Lowest energy at 8 flux quanta per cell in a square lattice with plane group p4mm

A spinless charge in the infinite plane has H = (−i∇ − A)² + V, with

V = 0.1 C₁ + 0.05 C₂ + 0.05 C₃
C₁ = cos x + cos y
C₂ = cos 2x + cos 2y
C₃ = cos 2x cos y + cos x cos 2y

Lengths are in units of a/2π and energies of (2πħ/a)²/2m, for a square of side a. Reciprocal vectors G = (h, j) have integer entries, and |G|² = h² + j². The field B = curl A is uniform, and B times the cell's area is 2π × 8. Bound the bottom E₀ of the spectrum.

Bounds are rounded outwards (lower ones down, upper ones up) unless marked ≈, and the factors exp(−X/2) and √(1 − exp(−X)) below are rounded up. Percentages come from the printed numbers.

The cell's area is 4π², so B ≈ 1.2732395, and without V the Landau levels are (2n + 1)B. Term by term V ≥ −(0.1×2 + 0.05×2 + 0.05×2) = −0.4, and subdividing the cell proves V ≥ v = −0.201. Hence E₀ ≥ B + v ≥ 1.072. By the diamagnetic inequality, E₀ is also at least its value with no field, which plane waves put above −0.011. To mix the two, let K = (−i∇ − A)² ≥ B and write H = 0.9K + (0.1K + V). The bracket is at least the bottom of −0.1∇² + V, which plane waves put above −0.071. So E₀ ≥ 0.9B − 0.071 ≥ 1.074, better than either.

Let P project on the lowest Landau level. It turns a wave exp(iG·r) into exp(−X/2) times a unitary, with X = |G|²/2B. These are the waves of V and V²:

wave | G² | sum of coefficients' sizes ≤ | X | exp(−X/2) ≤
C₁ | 1 | 2 | 0.3927 | 0.822
C₂ | 4 | 2 | 1.571 | 0.456
C₃ | 5 | 2 | 1.963 | 0.375
C₄ = cos x cos y | 2 | 1 | 0.785 | 0.676
C₅ = cos 2x cos 2y | 8 | 1 | 3.142 | 0.208
C₆ = cos 3x + cos 3y | 9 | 2 | 3.534 | 0.171
C₇ = cos 3x cos y + cos x cos 3y | 10 | 2 | 3.93 | 0.141
C₈ = cos 3x cos 2y + cos 2x cos 3y | 13 | 2 | 5.11 | 0.078
C₉ = cos 4x + cos 4y | 16 | 2 | 6.28 | 0.044
C₁₀ = cos 4x cos y + cos x cos 4y | 17 | 2 | 6.68 | 0.036
C₁₁ = cos 3x cos 3y | 18 | 1 | 7.07 | 0.030
C₁₂ = cos 4x cos 2y + cos 2x cos 4y | 20 | 2 | 7.85 | 0.020

So ‖PVP‖ ≤ 0.2×0.822 + 0.1×0.456 + 0.1×0.375 = 0.2475. Each wave leaks out of the level with amplitude √(1 − exp(−X)), so the squared coupling to higher levels is at most (0.2×0.57 + 0.1×0.891 + 0.1×0.928)² ≤ 0.0876. It's also at most ‖PV²P‖, and
V² = 0.01375 + 0.0075 C₁ + 0.010625 C₂ + 0.0125 C₃ + 0.03125 C₄ + 0.015 C₅ + 0.005 C₆ + 0.00625 C₇ + 0.0025 C₈ + 0.001875 C₉ + 0.0025 C₁₀ + 0.00125 C₁₁ + 0.000625 C₁₂
makes that at most 0.01375 + 0.015×0.822 + 0.02125×0.456 + 0.025×0.375 + 0.03125×0.676 + 0.015×0.208 + 0.01×0.171 + 0.0125×0.141 + 0.005×0.078 + 0.00375×0.044 + 0.005×0.036 + 0.00125×0.03 + 0.00125×0.02 ≤ 0.0737. The two blocks of H are at least B − 0.2475 ≥ 1.0257 and 3B + v ≥ 3.6187. The 2×2 matrix with that diagonal and squared coupling 0.0737 gives E₀ ≥ 0.997, which is no improvement. From above, the level's Gaussian state damps each wave by exp(−X). Centred at (1, 1)π, where C₁ ≈ −2.00, C₂ ≈ 2.00 and C₃ ≈ −2.00, it gives E₀ ≤ 1.145.

The unitaries for (1, 0) and (0, 1) commute up to exp(±2πi × 1/8), so they reduce to 8×8 clock and shift matrices, times phases exp(iθ₁) and exp(iθ₂). Now let P keep N levels. At each θ, Ritz's method gives an upper bound. Any E < (2N + 1)B + v is a lower one if no eigenvalue falls below it on subtracting [PV²P − (PVP)²]/[(2N + 1)B + v − E] (Schur). The best state's energy is stationary in θ, so a grid of half-spacing δ misses it by at most ½Σ|V(G)|(|h| + |j|)²δ² ≈ 0.750δ², an allowance that the lower bounds include.

N | (2N + 1)B + v | E₀ ≥ | E₀ ≤ | width/(B − E₀) | allowance for θ | time
1 | 3.62 | 1.1430 | 1.1442 | 0.92% | 4.0×10⁻⁵ | 1.5 s
2 | 6.17 | 1.14318 | 1.14333 | 0.12% | 4.0×10⁻⁵ | 1.9 s
4 | 11.26 | 1.143207 | 1.143269 | 0.048% | 4.0×10⁻⁵ | 2.8 s
8 | 21.44 | 1.143211 | 1.143252 | 0.032% | 4.0×10⁻⁵ | 10 s

So 1.143211 ≤ E₀ ≤ 1.143252, and the lattice lowers the energy by between 0.129987 and 0.130029. The lowest level's upper bound alone finds 99% of the proved 0.129987. At other fields:

flux quanta | B | E₀ | B − E₀
0 | 0 | [−0.011, −0.010] | [0.010, 0.011]
4 | 0.6366 | [0.541, 0.542] | [0.094, 0.096]
8 | 1.2732395 | [1.143211, 1.143252] | [0.129987, 0.130029]
16 | 2.5465 | [2.389, 2.390] | [0.156, 0.158]